Consistent marginals for the spin-(2, ½) Heisenberg ladder with unequal legs

Each cell n ∈ ℤ has spins aₙ and bₙ of lengths 2 and ½ (ħ = 1), and

H = Σₙ [aₙ·aₙ₊₁ + 2 bₙ·bₙ₊₁ + 0.5 aₙ·bₙ].

Bound the ground-state energy per cell, e, by requiring a cluster's density matrix to look translation invariant.

Gaps and percentages come from the printed, rounded numbers, unless stated otherwise.

On the consecutive sites b₁, a₂, b₂, a₃, b₃, a₄ (written b₁…a₄), sharing each term equally among its copies gives

K = (1/2) (a₂·a₃ + a₃·a₄) + b₁·b₂ + b₂·b₃ + (1/4) (a₂·b₂ + a₃·b₃),

whose translates add up to H. The lowest sectors of K begin at −4.943 for total spin ½ (16 multiplets), −5.909 for 3/2 (29) and −6.3205 for 5/2 (33). So e ≥ −6.3205 (bounds are verified and rounded outwards). Averaged over translations, the true state has the same reduced density matrix (marginal) on b₁…a₃ and b₂…a₄, and minimizing ⟨K⟩ under that condition raises the bound to −6.2557. To see what matters, each row below requires one more operator to have the same mean on all its copies in the cluster. Each was picked for its gain and simplicity, from up to 13 tried at that step. Any last rows that gained almost nothing are left out.

operator | copies' means in the previous optimal density matrix | e ≥ | part of the full gain so far | lost if only this row is dropped (from unrounded values)
bₙ·aₙ₊₁ | 0.79, 0.66, 0.86 | −6.2610 | 92% | 89%
bₙ·aₙ₊₂ | −0.693, −0.743 | −6.2599 | 94% | 2%
bₙ·bₙ₊₁ | −0.421, −0.457 | −6.2593 | 94% | 1%

The multipliers of these conditions add terms that cancel between translates. Rounded, they give the certificate

K′ = 0.5 a₂·a₃ + 0.5 a₃·a₄ + 1.04 b₁·b₂ + 0.96 b₂·b₃ + 0.25 a₂·b₂ + 0.25 a₃·b₃ + 0.18 b₁·a₂ − 0.47 b₂·a₃ + 0.29 b₃·a₄ + 0.04 b₁·a₃ − 0.04 b₂·a₄.

The lowest sectors of K′ begin at −5.698 for total spin ½, −6.256 for 3/2 and −6.2596 for 5/2. So e ≥ −6.2596. The last row's −6.2593 uses the multipliers before rounding, and the full −6.2557 uses all the conditions, in separate certificates.

Matrix-product states of bond dimension χ give e ≤ −5.590 (χ = 2), −5.836 (χ = 4), −5.947 (χ = 8), −5.975 (χ = 16) and −5.983 (χ = 32). The best product state found has −5.000, so the correlation energy is about 0.983. The table's three lower bounds impose no condition, equal means for the terms of H, and equal marginals. The gap from the third to −5.983 is given relative to the correlation energy.

best cluster tried of each length | states | no condition | terms of H | marginals | gap | time
a₁…a₃ | 500 | −6.646 | −6.643 | −6.639 | 67% | 0.3 s
b₁…a₄ | 1000 | −6.3205 | −6.315 | −6.2557 | 28% | 0.4 s
b₁…b₄ | 2000 | −6.339 | −6.269 | −6.249 | 27% | 0.4 s
a₁…b₄ | 10000 | −6.405 | −6.249 | −6.249 | 27% | 5 s

Hence −6.249 ≤ e ≤ −5.983. The lower bound comes from the marginals on b₁…b₄, by a separate certificate that is not printed. On a₁…b₄, operators outside H add nothing to the digits of −6.249.

uncertified mean | optimum on 6 spins | on 8 | trial state
aₙ·aₙ₊₁ | −4.934 | −4.936 | −4.710
bₙ·bₙ₊₁ | −0.439 | −0.440 | −0.402
aₙ·bₙ | −0.886 | −0.864 | −0.940
bₙ·aₙ₊₁ | 0.753 | 0.757 | 0.811
bₙ·aₙ₊₂ | −0.735 | −0.767 | −0.757

The optimum has entropy 3.00 bits on b₁…a₄ but 3.45 on b₁…a₃, a drop that no translation-invariant state can have. On a₁…b₄ the drop is 3.0 bits.

With coefficient g on O = aₙ·bₙ, equal marginals within b₁…b₄ and freshly optimized trial states with χ ≤ 16 give:

g | e ≥ | e ≤ | product state | gap | ⟨O⟩ at the optimum | in the trial state
0.25 | −6.070 | −5.761 | −4.750 | 31% | −0.534 | −0.751
0.5 | −6.249 | −5.975 | −5.000 | 28% | −0.864 | −0.943
0.75 | −6.489 | −6.227 | −5.250 | 27% | −1.041 | −1.068
1 | −6.764 | −6.506 | −5.500 | 26% | −1.149 | −1.156
1.5 | −7.373 | −7.115 | −6.000 | 23% | −1.273 | −1.269